Weighted clusters for the spin-1/2 Heisenberg model in a field on a four-coordinated trigonal net, J = (0.8, 0.4, 1), h = 0.5

Spins 1/2 sit on an infinite four-coordinated trigonal net. Its 3D cell has twelve sites (A1 to A12), and A5(1,0,1) is A5 shifted by (1,0,1) cells. Each cell's 24 bonds form three symmetry classes:
class 1, J₁ = 0.8: A1–A3, A2–A7, A4–A5(1,0,1), A6–A9(0,0,1), A8–A10, A11–A12 (making dimers)
class 2, J₂ = 0.4: A1–A4, A1–A6, A2–A5, A2–A12(0,0,−1), A3–A5(1,1,0), A3–A9(1,0,0), A4–A7(0,−1,0), A6–A10(−1,−1,0), A7–A11(−1,0,0), A8–A9, A8–A12(0,1,−1), A10–A11 (making hexagons)
class 3, J₃ = 1: A1–A2, A3–A10, A4–A12, A5–A6(0,0,−1), A7–A8, A9–A11(−1,0,−1) (making dimers)
H = Σ J Sᵢ·Sⱼ − h Σ Sᶻᵢ counts each bond once, with h = 0.5 and ħ = 1. Bound the ground-state energy per site, e.

Bounds are rounded outwards (lower ones down, upper ones up). Unless stated otherwise, gaps and percentages come from the printed numbers.

Let c₁, c₂, c₃ be the means of ⟨S·S⟩ over each class and m that of ⟨Sᶻ⟩ over the sites. Then e = 0.4 c₁ + 0.4 c₂ + 0.5 c₃ − 0.5 m. Let each bond take the field (5/26)|J| from each end. One bond splits by its total Sᶻ, with levels −0.6, 0.2, 3/65, 23/65 in class 1; −0.3, 0.1, 3/130, 23/130 in class 2; −0.75, 0.25, 3/52, 23/52 in class 3. Term by term, e ≥ −(1/2) × 0.6 − 0.3 − (1/2) × 0.75 = −0.9750.

Any state bounds e from above. These repeat a unit along the given cell vectors, perhaps with commuting or disjoint gates on top, so that interval arithmetic can evaluate them on the infinite lattice.
optimized unit | repeated by | e ≤
twelve unentangled spins | (1,0,0) (0,1,0) (0,0,1) | −0.3490
twelve spins with 24 commuting gates exp(−iθSᶻSᶻ), one a bond, in local axes | (1,0,0) (0,1,0) (0,0,1) | −0.4543
two 12-site clusters | (1,2,0) (1,0,0) (0,0,1) | −0.4565
two 12-site clusters joined by three 4-site and four 3-site gates | (1,2,0) (1,0,0) (0,0,1) | −0.4644

For Anderson's cluster bound, spread one cell's total couplings, 4.8 for c₁, 4.8 for c₂, 6 for c₃ and −6 for m, over the matching terms in a cluster, to make an operator W. Averaged over its symmetry copies, ⟨W⟩ = 12e in the ground state, so e ≥ λ/12 for its lowest eigenvalue λ. The weights can be tuned, and other terms added with weights that cancel over equivalent places, since neither changes that average. These are six of 50 clusters tried with tuned weights, each the best trade-off of bound and simplicity in its size range, except V, picked as a weaker contrast:
I, A1 with its four neighbours and one further site: A1, A2, A6, A4, A3, A10
II, A1 with its four neighbours and three further sites: A1, A2, A6, A4, A3, A7, A10, A12
III, a class-3 bond with its six neighbours and two further sites: A1, A2, A6, A12(0,0,−1), A3, A7, A4, A5, A8, A10
IV, a class-3 bond with its six neighbours and four further sites: A1, A2, A6, A12(0,0,−1), A3, A7, A4, A5, A8, A10, A9(1,0,0), A11(−1,0,0)
V, a hexagon with six of its twelve neighbours: A1, A2, A7, A8, A10, A3, A6, A9, A11, A4(0,1,0), A12(0,0,−1), A5(1,1,0)
VI, a class-1 bond with its six neighbours and six further sites: A1, A3, A2, A10, A4, A9(1,0,0), A6, A5(1,1,0), A11, A12(0,0,−1), A12, A11(0,0,−1), A7, A8

The table has certified lower bounds on e, with the number of free weights in brackets. The gap is from a row's best bound to the best trial state's energy, relative to that energy's magnitude, 0.4644.
cluster | sites | bonds by class | equal weights | tuned weights | added pair terms | added three-site terms | gap | seconds
I | 6 | 1+2+2 | −0.6131 | −0.5280 (7) | −0.5262 (13) | −0.5260 (21) | 13% | 0.3
II | 8 | 2+2+3 | −0.6133 | −0.5213 (11) | −0.5175 (31) | −0.5124 (69) | 10% | 2
III | 10 | 3+4+3 | −0.5683 | −0.5095 (7) | −0.5081 (19) | −0.5073 (45) | 9.2% | 4
IV | 12 | 3+6+3 | −0.5735 | −0.5056 (9) | −0.5009 (35) | −0.4984 (141)* | 7.3% | 47
V | 12 | 3+6+3 | −0.5714 | −0.5192 (1) | none free | none free | 12% | 2
VI | 14 | 5+6+5 | −0.5515 | −0.5023 (12) | −0.4961 (46) | not run | 6.8% | 34
A * marks a search that stopped early. On VI, tuned weights close 56% of the gap from −0.5515 and added pair terms 7.1%. The 10 sites of III beat the 12 of V by 0.0119.

Number the sites of IV from 1 to 12. Each row's terms share its weight evenly.
for | terms | equal weight | mean in a ground state of that W | tuned weight
c₁ | 1–5, 2–6 | 3.2 | −0.328 | 4.36
c₁ | 9–10 | 1.6 | −0.321 | 0.44
c₂ | 1–3, 2–4 | 1.6 | −0.095 | 2.05
c₂ | 1–7, 2–8 | 1.6 | −0.095 | 2.04
c₂ | 5–11, 6–12 | 1.6 | −0.118 | 0.71
c₃ | 1–2 | 2 | −0.541 | 4.06
c₃ | 5–10, 6–9 | 4 | −0.561 | 1.94
m | 1, 2 | −1 | 0.004 | −3.43
m | 3, 4 | −1 | 0.482 | −0.24
m | 5, 6 | −1 | −0.013 | −1.35
m | 7, 8 | −1 | 0.482 | −0.24
m | 9, 10 | −1 | 0.068 | −0.68
m | 11, 12 | −1 | 0.478 | −0.06
Equal weights let m be −0.013 on site 5 but 0.482 on the equivalent site 3. Tuning gives these two terms the weights −0.68 and −0.12, and both means become 0.052 in a mixture of the tuned W's lowest states. For total Sᶻ = −1, 0, 1, 2, 3, W's lowest levels are −5.9662, −6.0665, −6.0671, −5.9925, −5.7901, and no other sector goes below the least of them. With these rounded weights, interval Cholesky factorization proves W ≥ −6.0672, so e ≥ −0.5056.

That optimum still tells apart operators that the lattice makes equivalent. Added terms equalize the sets (a), (b) and (c) in turn, each the best of up to four tried, using seven of the 26 further free weights.
set | added terms | mean just before its turn | weight
(a) | SˣSˣ + SʸSʸ on 1–6, 2–5 | 0.151 | −0.13
(a) | SˣSˣ + SʸSʸ on 1–10, 2–9 | 0.153 | −0.89
(a) | SˣSˣ + SʸSʸ on 3–12, 4–11 | 0.225 | 0.53
(a) | SˣSˣ + SʸSʸ on 5–9, 6–10 | 0.162 | 0.49
(b) | SˣSˣ + SʸSʸ on 1–12, 2–11 | −0.128 | 0.59
(b) | SˣSˣ + SʸSʸ on 7–10, 8–9 | −0.193 | −0.59
(c) | Sᶻ₁Sᶻ₆, Sᶻ₂Sᶻ₅ | 0.053 | −0.04
(c) | Sᶻ₁Sᶻ₁₀, Sᶻ₂Sᶻ₉ | 0.050 | −0.51
(c) | Sᶻ₃Sᶻ₁₂, Sᶻ₄Sᶻ₁₁ | 0.074 | 0.1
(c) | Sᶻ₅Sᶻ₉, Sᶻ₆Sᶻ₁₀ | 0.057 | 0.45
The 13 earlier weights are now 4.37, 0.43, 2.01, 2.18, 0.61, 4.35, 1.65, −3.43, −0.32, −1.24, −0.28, −0.65, −0.08. With this rounding, W ≥ −6.0270, so e ≥ −0.5023, a gain of 0.0033. With unrounded weights, the three steps bring 45%, 48% and 7% of the gain. The table's −0.5009 comes from a separate certificate, with all 35 free weights tuned to seven decimals.

The best lower bound is the table's entry for VI with added pair terms, whose certificate isn't printed. So −0.4961 ≤ e ≤ −0.4644, which is 0.1154 to 0.1471 below the unentangled state's −0.3490. Diagonalizing 12 sites with periods (1,0,0) (0,1,0) (0,0,1) gives an uncertified −0.4886.
uncertified mean | optimum of cluster VI | best trial state | difference × coefficient in e
c₁ | −0.3444 | −0.3377 | 0.0027
c₂ | −0.2610 | −0.1883 | 0.0291
c₃ | −0.4586 | −0.4476 | 0.0055
m | 0.0491 | 0.0605 | −0.0057
The last column adds up to 0.0316, which differs from cluster VI's gap of 0.0317 owing to rounding.

Retuning cluster IV, without added terms, at other values of h gives these bounds, beside its uncertified means:
h | e ≥ | c₁ | c₂ | c₃ | m
0.1 | −0.4951 | −0.35 | −0.28 | −0.48 | 0.004
0.3 | −0.4980 | −0.35 | −0.28 | −0.48 | 0.03
0.7 | −0.5192 | −0.33 | −0.28 | −0.43 | 0.08
0.9 | −0.5374 | −0.32 | −0.27 | −0.41 | 0.11
1.3 | −0.5937 | −0.29 | −0.24 | −0.33 | 0.17
Used as a trial state at another h, the original ground state has energy e + (−m)(h − 0.5), which can't be below that row's bound. Since e ≤ −0.4644, h = 1.3 gives m ≤ (−0.5937 + 0.4644)/(−0.8) ≤ 0.162 and h = 0.1 gives m ≥ (−0.4951 + 0.4644)/0.4 ≥ −0.077.